When do the charges 2 and −5 bind the state (0,0,0)?

An electron in ℝ³ has H = −½Δ − 2/r_A + 5/r_B in atomic units, with A and B fixed R apart. In ξ = (r_A+r_B)/R and η = (r_B−r_A)/R, that state has axial angular momentum m = 0, no node in ξ and no node in η. We enclose the critical distance R* beyond which its energy E is negative.

Bounds are rounded outwards (lower ones down, upper ones up). Gaps and percentages come from the printed bounds, and the last table's shares are rounded down.

Far apart it is A's n = 1 parabolic state with n₁ = 0 and n₂ = 0, and E ≈ −2 + 5/R, whose first two terms cancel at R = 2.5. By scaling, a level once bound stays so as R grows. At zero energy, 2r_Ar_B·H splits into X = −∂(ξ²−1)∂ + 3Rξ and Y = −∂(1−η²)∂ − 7Rη. The state is bound exactly when X's lowest eigenvalue α and Y's lowest β have α + β < 0.
Put κ² = 6R and x = κ(ξ−1). Expand in Laguerre functions, f = e^(−x/2) Σ cₖLₖ(x). X is the diagonal κ(2k+1) + κ²/2 + ¼, plus D†D with D = x d/dx + ½. D†D is a sum of squares, Σ ¼[k·cₖ₋₁ − (k+1)cₖ₊₁]². On series Σ (2l+1)uₗPₗ(η) of Legendre polynomials, Y has the form Σ [(2l+1)(l²+l−7R)uₗ² + 7R(l+1)(uₗ−uₗ₊₁)²]. Dropping squares lowers every eigenvalue, setting coefficients to zero raises it, and the negative pivots of Gaussian elimination count a form's negative eigenvalues. Forms are shown rounded, but their pivots come from the exact ones.

Take κ = 3.7, so R = 1369/600, and drop the squares that reach k ≥ 3 or l ≥ 5. X − 11 leaves a tail ≥ 21.9 and
−0.205c₀² + 7.195c₁² + 14.60c₂² + 0.25c₁² + 0.25(c₀ − 2c₂)²,
with the pivots 0.0450 (c₀), 7.45 (c₁), 10.0 (c₂), so α ≥ 11. Y + 11 leaves a tail ≥ 25.0 and this matrix:
l | diagonal | to l+1 | pivot
0 | 11 | −15.97 | 11.0
1 | 39 | −31.94 | 15.8
2 | 85 | −47.92 | 20.5
3 | 161 | −63.89 | 48.8
4 | 199.1 | – | 115
With no negative pivot, β ≥ −11, so R* ≥ 1369/600.

Take κ = 3.8, so R = 361/150, and zero the coefficients with k ≥ 3 or l ≥ 5. X − 11.53 leaves the form
−0.26c₀² + 7.34c₁² + 14.94c₂² + 0.25c₁² + 0.25(c₀ − 2c₂)² + 0.25(2c₁)² + 0.25(3c₂)²,
with the pivots −0.0100 (c₀), 8.59 (c₁), 43.2 (c₂), so α < 11.53. Y + 11.53 leaves this matrix:
l | diagonal | to l+1 | pivot
0 | 11.53 | −16.85 | 11.5
1 | 40.59 | −33.69 | 16.0
2 | 87.65 | −50.54 | 16.6
3 | 164.7 | −67.39 | 10.7
4 | 283.8 | – | −140
With one negative pivot, β < −11.53, so R* < 361/150.

With R tuned, longer cuts close in on R*:
Laguerre terms | Legendre terms | R* ≥ | R* < | gap/R* | time
2 | 2 | 1.04 | 8.14 | 298% | 4 ms
2 | 3 | 1.68 | 2.73 | 44% | 3 ms
2 | 4 | 2.13 | 2.43 | 13% | 3 ms
3 | 5 | 2.369 | 2.385 | 0.67% | 4 ms
3 | 6 | 2.3809 | 2.3826 | 0.071% | 5 ms
4 | 7 | 2.38144 | 2.38244 | 0.042% | 5 ms
6 | 7 | 2.382323 | 2.382354 | 0.0013% | 7 ms
9 | 8 | 2.38234989 | 2.38235011 | 9.2×10⁻⁶% | 10 ms
The estimate 2.5 was 4.9% too large.

Past 2.38, separation at E < 0 encloses the energy:
R | E | share of −2, at least | large-R series
2.6 | [−0.148, −0.147] | 7.3% | −0.0769
3.1 | [−0.424, −0.423] | 21% | −0.387
3.8 | [−0.701, −0.700] | 35% | −0.684
4.8 | [−0.965, −0.964] | 48% | −0.958
7.1 | [−1.30, −1.29] | 64% | −1.30
12 | [−1.59, −1.58] | 79% | −1.58